Anticommutation bounds for the Kitaev–Heisenberg model on a 12-site fragment of the triangular lattice

With Pauli matrices X, Y, Z on 12 sites, H is the sum of
−YᵢYⱼ − ZᵢZⱼ on i–j = 1–3, 2–4, 6–7, 8–9, 10–12
−XᵢXⱼ − ZᵢZⱼ on i–j = 1–2, 4–7, 6–9, 11–12
−XᵢXⱼ − YᵢYⱼ on i–j = 3–6, 4–5, 7–10, 9–11
Bound its lowest eigenvalue E₀.

Bounds, including those on the stars' eigenvalues, are rounded outwards (lower ones down, upper ones up). Percentages come from the printed bounds.

The 26 terms alone give E₀ ≥ −26×1 = −26. If strings P anticommute in pairs, (Σ cP)² = Σ c². Split H into such groups, and add up their minima:
  −Y₁Y₃ − Z₁Z₂ ≥ −√2
  −Z₁Z₃ − X₁X₂ ≥ −√2
  −Y₂Y₄ − Z₄Z₇ − X₄X₅ ≥ −√3
  −Z₂Z₄ − X₄X₇ − Y₄Y₅ ≥ −√3
  −Y₆Y₇ − Z₆Z₉ − X₃X₆ ≥ −√3
  −Z₆Z₇ − Y₇Y₁₀ ≥ −√2
  −Y₈Y₉ ≥ −1
  −Z₈Z₉ − X₆X₉ − Y₉Y₁₁ ≥ −√3
  −Y₁₀Y₁₂ − X₁₁X₁₂ ≥ −√2
  −Z₁₀Z₁₂ − X₇X₁₀ ≥ −√2
  −Z₁₁Z₁₂ − X₉X₁₁ ≥ −√2
  −Y₃Y₆ ≥ −1
So E₀ ≥ −6×√2 − 4×√3 − 2×1 ≥ −17.414.

Halving some terms between two groups does better:
  −Y₁Y₃ − Z₁Z₂ ≥ −√2
  −Z₁Z₃ − X₁X₂ ≥ −√2
  −Y₂Y₄ − 0.5Z₄Z₇ − X₄X₅ ≥ −1.5
  −Z₂Z₄ − 0.5X₄X₇ − Y₄Y₅ ≥ −1.5
  −0.5Y₆Y₇ − 0.5Z₄Z₇ − X₇X₁₀ ≥ −√1.5
  −0.5Y₆Y₇ − 0.5Z₆Z₉ − X₃X₆ ≥ −√1.5
  −0.5Z₆Z₇ − 0.5X₄X₇ − Y₇Y₁₀ ≥ −√1.5
  −0.5Z₆Z₇ − 0.5X₆X₉ − Y₃Y₆ ≥ −√1.5
  −Y₈Y₉ − 0.5Z₆Z₉ − X₉X₁₁ ≥ −1.5
  −Z₈Z₉ − 0.5X₆X₉ − Y₉Y₁₁ ≥ −1.5
  −Y₁₀Y₁₂ − Z₁₁Z₁₂ ≥ −√2
  −Z₁₀Z₁₂ − X₁₁X₁₂ ≥ −√2
So E₀ ≥ −4×√2 − 4×1.5 − 4×√1.5 ≥ −16.556.

Or split H into stars, each with half of each of one site's bonds. Their lowest eigenvalues are at least −1.367 for {1,2,3,10,11,12}, −1.708 for {4,6,7,9} and −1 for {5,8}, so E₀ ≥ −17.034.

From above, take a stabilizer state with Y₈Y₉ = Z₈Z₉ = X₁X₂ = Z₁Z₂ = X₁₁X₁₂ = Z₁₁Z₁₂ = X₃X₆ = Y₃Y₆ = X₄X₅ = Y₄Y₅ = X₇X₁₀ = Y₇Y₁₀ = +1. The other 14 terms average 0, as each anticommutes with one of these (Y₁Y₃ with X₁X₂, Z₁Z₃ with X₁X₂, Y₂Y₄ with X₁X₂, Z₂Z₄ with X₁X₂, Y₆Y₇ with X₃X₆, Z₆Z₇ with X₃X₆, Y₁₀Y₁₂ with X₁₁X₁₂, Z₁₀Z₁₂ with X₁₁X₁₂, …). So E₀ ≤ −12×1 = −12.

A Lanczos vector on 4096 states certifies E₀ ≤ −14.61292. Relative to that upper bound, the groups are 13% off, the stars 17% and the stabilizer state 18%. A moment bound minimizes ⟨H⟩ requiring only ⟨O†O⟩ ≥ 0, for O in the span of 1 and:
  the 36 single Paulis (198 moments after symmetry): no gain over −26
  the 26 terms, knowing only which anticommute (Lovász): E₀ ≥ −16.491, 13% off
  the terms, with their true products (297 moments): E₀ ≥ −16.491, 13% off
  + all strings on a site or bond (1458 moments, 1 s): E₀ ≥ −15.144, 3.6% off
  + products of touching terms (2858 moments, 8 s): E₀ ≥ −14.877, 1.8% off

Uncertified means of each type of term:
term | Lovász | last relaxation | a ground state
YY on 1–3, 2–4, 6–7, … | 0.616 | 0.575 | 0.543
ZZ on 1–3, 2–4, 6–7, … | 0.616 | 0.513 | 0.467
XX on 1–2, 4–7, 6–9, … | 0.583 | 0.552 | 0.551
ZZ on 1–2, 4–7, 6–9, … | 0.583 | 0.547 | 0.550
XX on 3–6, 4–5, 7–10, … | 0.709 | 0.602 | 0.607
YY on 3–6, 4–5, 7–10, … | 0.709 | 0.657 | 0.682